Limits on short-range order in an alloy on the hcp lattice

The infinite hcp lattice consists of the integer points (x, y, z) with x − y ≡ 0 mod 3 for even z and x − y ≡ 1 mod 3 for odd z, with metric R² = x² + xy + y² + 2z². A fraction θ of the sites hold solute atoms (n = 1), and the rest host atoms (n = 0). Each symmetry class of pairs has a mean P = ⟨nᵢnⱼ⟩ and a Warren–Cowley parameter α = (P − θ²)/(θ − θ²).

class | R² | example | pairs per site
1 | 3 | (0,0,0) to (1,1,0), Δz = 0 | 3
1′ | 3 | (0,0,0) to (1,0,1), Δz = ±1 | 3
3 | 8 | (0,0,0) to (0,0,2) | 1
4′ | 9 | (0,0,0) to (3,0,0), Δz = 0 | 3

Bound α₄′ from both sides, over all arrangements with (θ, α₁, α₁′, α₃) = (1/5, 0, −0.25, 0.15), (1/2, 0.7, −0.8, 0.7), (1/3, −0.1, −0.25, 0) or (1/4, −0.2, −0.3, 0.4).

An inequality that holds in every state of a small cluster can be averaged over all the cluster's symmetry images. That makes it a linear constraint on the moments (θ, P₁, P₁′, P₃, P₄′) in any configuration, periodic or not. Below, a, b, c, … are the values on a cluster's sites, in order, and brackets give the classes of their pairs. Coexisting domains of periodic structures attain any weighted mean of their moments.

For (1/5, 0, −0.25, 0.15), P = (1 + 4α)/25.
Trivially P₁ ≥ 0, so α₁ ≥ −1/4. Let I be solute atoms only where 2x − z ≡ 1 mod 6 (6-site cell, space group R32), with moments (1/6, 0, 0, 0, 1/6). Let II be solute atoms only where x + y − z ≡ 0 mod 3 (6-site cell, space group C2/c), with moments (1/3, 0, 1/9, 0, 1/3). The mixture (4/5) I + (1/5) II attains it.
On the pair a (0,0,0), b (1,1,0) [in class 1], L₁ = ⟨a(1−b)⟩ = θ − P₁ ≥ 0.
P₁ = θ − L₁ ≤ 1/5, so α₁ ≤ 1. Let III be the pure host, with moments (0, 0, 0, 0, 0). Let IV be the pure solute, with moments (1, 1, 1, 1, 1). The mixture (4/5) III + (1/5) IV attains it.

Now fix α₁ = 0, so that P₁ = 1/25.
Trivially P₁′ ≥ 0, so α₁′ ≥ −1/4. Let V be solute atoms only where y + 2z ≡ 0 mod 4 (8-site cell, space group Pmmn), with moments (1/4, 0, 0, 1/4, 1/12). Let VI be solute atoms only at (0,−3,0), (1,−2,0), (−1,−1,0), (2,−1,0), (0,0,0), (3,0,0), (−2,1,0), (1,1,0), (−1,2,0), (−3,3,0), (−2,−3,1), (4,−3,1), (5,−2,1), (−3,−1,1), (5,1,1), (3,2,1), (1,3,1), (4,3,1), (−1,4,1), (2,4,1), (−3,5,1), (3,5,1), with periods (0,0,2), (9,0,0), (0,9,0) (54-site cell, space group P-62m), with moments (11/27, 13/54, 0, 11/27, 7/54). The mixture (99/325) III + (172/325) V + (54/325) VI attains it.
On the regular tetrahedron a (2,−1,0), b (0,0,0), c (1,1,0), d (1,0,1) [ab, ac, bc in class 1; ad, bd, cd in 1′], the integer N = a+b+c−d has ⟨N⟩ = 2θ and ⟨N²⟩ = 4θ + 6P₁ − 6P₁′, so N(N−1) ≥ 0 gives L₂ = θ + 3P₁ − 3P₁′ ≥ 0.
P₁′ = (θ + 3P₁ − L₂)/3 ≤ 8/75, so α₁′ ≤ 5/12. Let VII be solute atoms only where x + y + z ≡ 0 mod 2 (4-site cell, space group Pmmn), with moments (1/2, 1/6, 1/3, 1/2, 1/6). The mixture (13/25) III + (6/25) II + (6/25) VII attains it.

Now fix α₁′ = −0.25, so that P₁ = 1/25 and P₁′ = 0.
Trivially P₃ ≥ 0, so α₃ ≥ −1/4. Let VIII be solute atoms only where 2x − 2y − z ≡ 0, 7 mod 8 (8-site cell, space group C2/m), with moments (1/4, 1/12, 0, 0, 0). The mixture (1/25) III + (12/25) I + (12/25) VIII attains it.
On (0,0,0), (0,0,2) [in class 3], L₃ = ⟨b(1−a)⟩ = θ − P₃ ≥ 0.
P₃ = θ − L₃ ≤ 1/5, so α₃ ≤ 1. Let IX be solute atoms only where z ≡ 0 mod 2 (2-site cell, space group P-6m2), with moments (1/2, 1/2, 0, 1/2, 1/2). The mixture (7/25) III + (16/25) V + (2/25) IX attains it.

Now fix α₃ = 0.15, so that P₁ = 1/25, P₁′ = 0 and P₃ = 8/125.
Trivially P₄′ ≥ 0, so α₄′ ≥ −1/4. Let X be solute atoms only at (0,0,0), (4,0,3), with periods (1,1,2), (1,1,−2), (−4,5,0) (12-site cell, space group P-1), with moments (1/6, 0, 0, 0, 0). Let XI be solute atoms only at (0,0,0), (0,2,1), with periods (0,0,2), (2,2,0), (−2,4,0) (8-site cell, D0₁₉ order), with moments (1/4, 0, 0, 1/4, 0). The mixture (21/125) III + (12/125) X + (32/125) XI + (12/25) VIII attains it.
On (0,0,0), (3,0,0) [in class 4′], L₄ = ⟨a(1−b)⟩ = θ − P₄′ ≥ 0.
P₄′ = θ − L₄ ≤ 1/5, so α₄′ ≤ 1. Let XII be solute atoms only where 2x + 3z ≡ 1 mod 6 (6-site cell, space group P-62m), with moments (1/6, 0, 0, 1/6, 1/6). Let XIII be solute atoms only where 2x − z ≡ 0, 2 mod 6 (6-site cell, space group R32), with moments (1/3, 1/6, 0, 1/6, 1/3). The mixture (87/125) I + (18/125) XII + (3/25) XIII + (1/25) IX attains it. These bounds on α₄′ span 100% of a lone pair's range, −1/4 to 1.

For (1/2, 0.7, −0.8, 0.7), P = (1 + α)/4, so P₁ = 17/40, P₁′ = 1/20 and P₃ = 17/40.
On (0,0,0), (3,0,0), (1,1,0) [ac, bc in 1; ab in 4′], (a+b−c)(a+b−c−1) ≥ 0 gives L₅ = θ − 2P₁ + P₄′ ≥ 0.
P₄′ = 2P₁ + L₅ − θ ≥ 7/20, so α₄′ ≥ 2/5. Let XIV be solute atoms only where x − y ≡ 0, 3, 7, 10 mod 12 (8-site cell, space group Pmma), with moments (1/2, 1/3, 1/12, 1/2, 1/6). Let XV be solute atoms only where 2x − 2y − z ≡ 0, 1, 2, 7 mod 8 (8-site cell, space group C2/m), with moments (1/2, 1/3, 1/8, 1/4, 1/6). The mixture (3/20) XIV + (3/10) XV + (11/20) IX attains it.
P₄′ = θ − L₄ ≤ 1/2, so α₄′ ≤ 1. Let XVI be solute atoms only where 2x − z ≡ 0, 1, 3 mod 6 (6-site cell, space group C2), with moments (1/2, 1/6, 2/9, 1/6, 1/2). The mixture (9/40) XVI + (31/40) IX attains it. These bounds on α₄′ span 30% of a lone pair's range, −1 to 1. They rule out α₄′ = 0.

For (1/3, −0.1, −0.25, 0), P = (1 + 2α)/9, so P₁ = 4/45, P₁′ = 1/18 and P₃ = 1/9.
On the centred triangle a (0,0,0), b (3,0,0), c (1,1,0), d (0,3,0) [ac, bc, cd in 1; ab, ad, bd in 4′], N = a+b+c+d has ⟨N⟩ = 4θ and ⟨N²⟩ = 4θ + 6P₁ + 6P₄′, so (N−1)(N−2) ≥ 0 gives L₆ = 1 − 4θ + 3P₁ + 3P₄′ ≥ 0.
P₄′ = (4θ + L₆ − 1 − 3P₁)/3 ≥ 1/45, so α₄′ ≥ −2/5. Let XVII be solute atoms only at (0,0,0), (0,2,3), with periods (1,1,2), (1,1,−2), (−2,4,0) (8-site cell, space group C2/m), with moments (1/4, 0, 1/24, 0, 0). Let XVIII be solute atoms only where x − y ≡ 0, 4 mod 9 (6-site cell, space group Cmcm), with moments (1/3, 1/9, 0, 1/3, 0). Let XIX be solute atoms only where x − y − 3z ≡ 0, 1 mod 9 (6-site cell, space group C2/m), with moments (1/3, 1/9, 1/18, 0, 0). Let XX be solute atoms only where x − y ≡ 0, 1 mod 9 (6-site cell, space group Cmcm), with moments (1/3, 1/9, 2/9, 1/3, 0). Let XXI be solute atoms only at (0,2,−1), (0,0,0), (3,0,0), (1,0,1), (3,0,2), (1,1,2), with periods (2,2,0), (−2,4,0), (1,1,4) (16-site cell, space group Fdd2), with moments (3/8, 1/12, 1/12, 1/8, 1/12). The mixture (2/15) XVII + (1/5) XVIII + (11/30) XIX + (1/30) XX + (4/15) XXI attains it.
P₄′ = θ − L₄ ≤ 1/3, so α₄′ ≤ 1. Let XXII be solute atoms only where x + y ≡ 0 mod 3 (6-site cell, space group Cmcm), with moments (1/3, 0, 1/9, 1/3, 1/3). The mixture (1/180) III + (49/120) II + (1/15) XXII + (31/60) XIII + (1/360) IV attains it. These bounds on α₄′ span 93% of a lone pair's range, −1/2 to 1.

For (1/4, −0.2, −0.3, 0.4), P = (1 + 3α)/16, so P₁ = 1/40, P₁′ = 1/160 and P₃ = 11/80.
Trivially P₄′ ≥ 0, so α₄′ ≥ −1/3. The mixture (11/20) XI + (3/20) XVII + (3/10) VIII attains it.
On a cluster of 14 sites, optimized weights (not listed), checked on all 2¹⁴ states, give L₇ = 7 − 30θ + 42P₁ + 63P₁′ + 6P₃ − 12P₄′ ≥ 0.
P₄′ = (7 − 30θ + 42P₁ + 63P₁′ + 6P₃ − L₇)/12 ≤ 283/1920, so α₄′ ≤ 163/360. Let XXIII be solute atoms only where 2x − z ≡ 0 mod 5 (10-site cell, space group C2/c), with moments (1/5, 0, 0, 0, 1/15). Let XXIV be solute atoms only where 4x + 3z ≡ 1, 3, 5 mod 12 (12-site cell, space group P-62m), with moments (1/4, 1/12, 0, 0, 1/4). The mixture (3/32) XXIII + (11/20) V + (3/10) XXIV + (9/160) II only reaches 4/9. These bounds on α₄′ span 59% of a lone pair's range, −1/3 to 1.

The searches whose results were kept took 1 s.